Two protons and two neutrons in the 0g9/2 shell with pairing and a quadrupole force: bounds on the lowest I = 9, T = 0 level

Two protons and two neutrons occupy one j = 9/2 orbit, a finite basis of 20 states, as in the simplest model of ⁸⁴Mo on a ⁸⁰Zr core. In MeV,
H = −5 n₀ − 0.88 n₁ − 0.65 n₂ − 0.35 n₃ − 0.02 n₄ + 0.29 n₅ + 0.48 n₆ + 0.48 n₇ + 0.18 n₈ − 0.55 n₉,
where n_J counts the pairs of angular momentum J = 0, …, 9 (isospin 1 for even J, 0 for odd). The pair energies are those of a quadrupole–quadrupole attraction, rounded, with a further 4 MeV of attraction for J = 0. Bound E, the lowest of the three levels with total spin I = 9 and isospin T = 0.

Bounds are rounded outwards (lower ones down, upper ones up), and the certificate's collected terms down. Gaps and percentages come from the printed numbers.

⟨H⟩ depends only on the mean n_J ≥ 0, so minimizing it under any conditions that every state obeys bounds E from below. There are 4·3/2 = 6 pairs, so E ≥ 6·(−5) = −30. Written as a sum over pairs, T² fixes Y = n₀ + n₂ + n₄ + n₆ + n₈ at T(T + 1)/2 + 3·4·2/8 = 3. Likewise I² fixes X = 2 n₁ + 6 n₂ + 12 n₃ + 20 n₄ + 30 n₅ + 42 n₆ + 56 n₇ + 72 n₈ + 90 n₉ at I(I + 1) + 4·2·j(j + 1) = 90 + 198 = 288. These sum rules give −15.36, at n₀ = 11/4, n₈ = 1/4 and n₉ = 3.

The square of the rank-k multipole operator (k = 2, …, 9) can't be negative. Recoupled into pairs, it is G_k = 4 + 2 Σ R_k(J) n_J ≥ 0, with R_k(J) = −10(−1)^J{9/2 9/2 J; 9/2 9/2 k} (a 6j symbol). The isovector one (k ≥ 1) is G′_k = 12 + 2 (Σ_(J even) − 3 Σ_(J odd)) R_k(J) n_J ≥ 0. The SO(5) quasi-spin Casimir gives n₀ = [(4 − v)(22 − v)/4 + t(t + 1)]/10 at seniority v and reduced isospin t. State counting allows (v, t) = (4, 0), so n₀ = 0.

Of these 18 inequalities the minimum violates five. Each step imposes the violated one that raises the bound most. Only the closest runners-up are named.
1. Imposing n₀ ≤ 0 gives E ≥ −3.60, at n₂ = 3 and n₉ = 3. In its place, G′₁ (which was −8.0) would give −11.98, G₉ (which was −1.5) would give −13.15 and G₅ (which was −1.4) would give −13.17.
2. G′₁ = 12 − (198 n₀ − 570 n₁ + 174 n₂ − 450 n₃ + 118 n₄ − 234 n₅ + 30 n₆ + 78 n₇ − 90 n₈ + 486 n₉)/99 is −8 there. Imposing G′₁ ≥ 0 gives E ≥ −3.17, at n₁ = 9/16, n₂ = 9/4, n₈ = 3/4 and n₉ = 39/16.
Now all 18 hold. For a certificate, subtract the conditions with rounded multipliers, collect terms, and give all 6 pairs the lowest coefficient:
H ≥ H − 4.275 (−n₀) − 0.05461 G′₁ − 0.5989 (Y − 3) − 0.01037 (X − 288)
≥ 4.127 − 1.215 n₀ − 1.216 n₁ − 1.216 n₂ − 0.723 n₃ − 0.762 n₄ − 0.151 n₅ − 0.538 n₆ − 0.058 n₇ − 1.216 n₈ − 1.216 n₉
≥ 4.127 − 6·1.216 ≥ −3.17.
Leaving out one group at a time, the linear program falls to −11.42 without seniority and to −3.60 without the G′_k, and can spare the even-rank G_k or the odd-rank G_k.

Trial states in this sector bound E from above. The best I = 9, T = 0 vector in 40 determinants (20 ms), with n_J ≈ 0, 0.39, 1.01, 0.43, 0.46, 0.59, 0.04, 0.10, 1.49, 1.49, gives E ≤ −1.46. (A state of greatest G₂ does as well, to two decimals.) The best vector's excess of 1.71 MeV over −3.17 comes from the certificate's terms (multiplier times value in the unrounded state), led by 1.065·0.591 for n₅ (37%), 0.05461·9.20 for G′₁ (29%), 0.493·0.430 for n₃ (12%), 0.454·0.459 for n₄ (12%) and 1.158·0.0984 for n₇ (7%).

For O of the form a†a†a† (T1) or a†a†a (T2), the three-body terms of O†O + OO† ≥ 0 cancel, which leaves 49 matrix conditions on the n_J, of size ≤ 10. Step 2 violates six, above all T2 at rank 7/2 and isospin 3/2. That one implies 20 n₀ + 76 n₁ + 18 n₂ + 85 n₃ + 20 n₄ + 67 n₅ + 28 n₆ + 36 n₇ + 51 n₈ − 66 n₉ ≥ 0, where step 2 has −39, and this cut alone gives −3.00. With all 49, a minimum (uncertified) has n_J ≈ 0, 0.48, 1.96, 0.22, 0.08, 0.01, 0.00, 0.11, 0.96, 2.17.
conditions | E ≥ | gap | time
sum rules | −15.36 | 254% | <1 ms
linear program | −3.17 | 31% | 1 ms
+ T1 | −3.17 | 31% | 20 ms
+ T2 | −2.75 | 24% | 60 ms
Gaps to the upper bound are shares of the 5.48 MeV spread of the pair energies. So −2.75 ≤ E ≤ −1.46 MeV, with the lower bound from the T2 row, whose own certificate isn't printed.

For 4 nucleons and I = 9, each isospin has its own value of Y, and so its own two lower bounds and upper bound:
T | levels | linear program | + T1, T2 | E ≤
0 | 3 | −3.17 | −2.75 | −1.46
1 | 6 | −5.99 | −5.75 | −4.17
2 | 1 | −0.37 | 0.15 | 1.32
This proves that T = 1 lies lowest, by at least 1.42 MeV.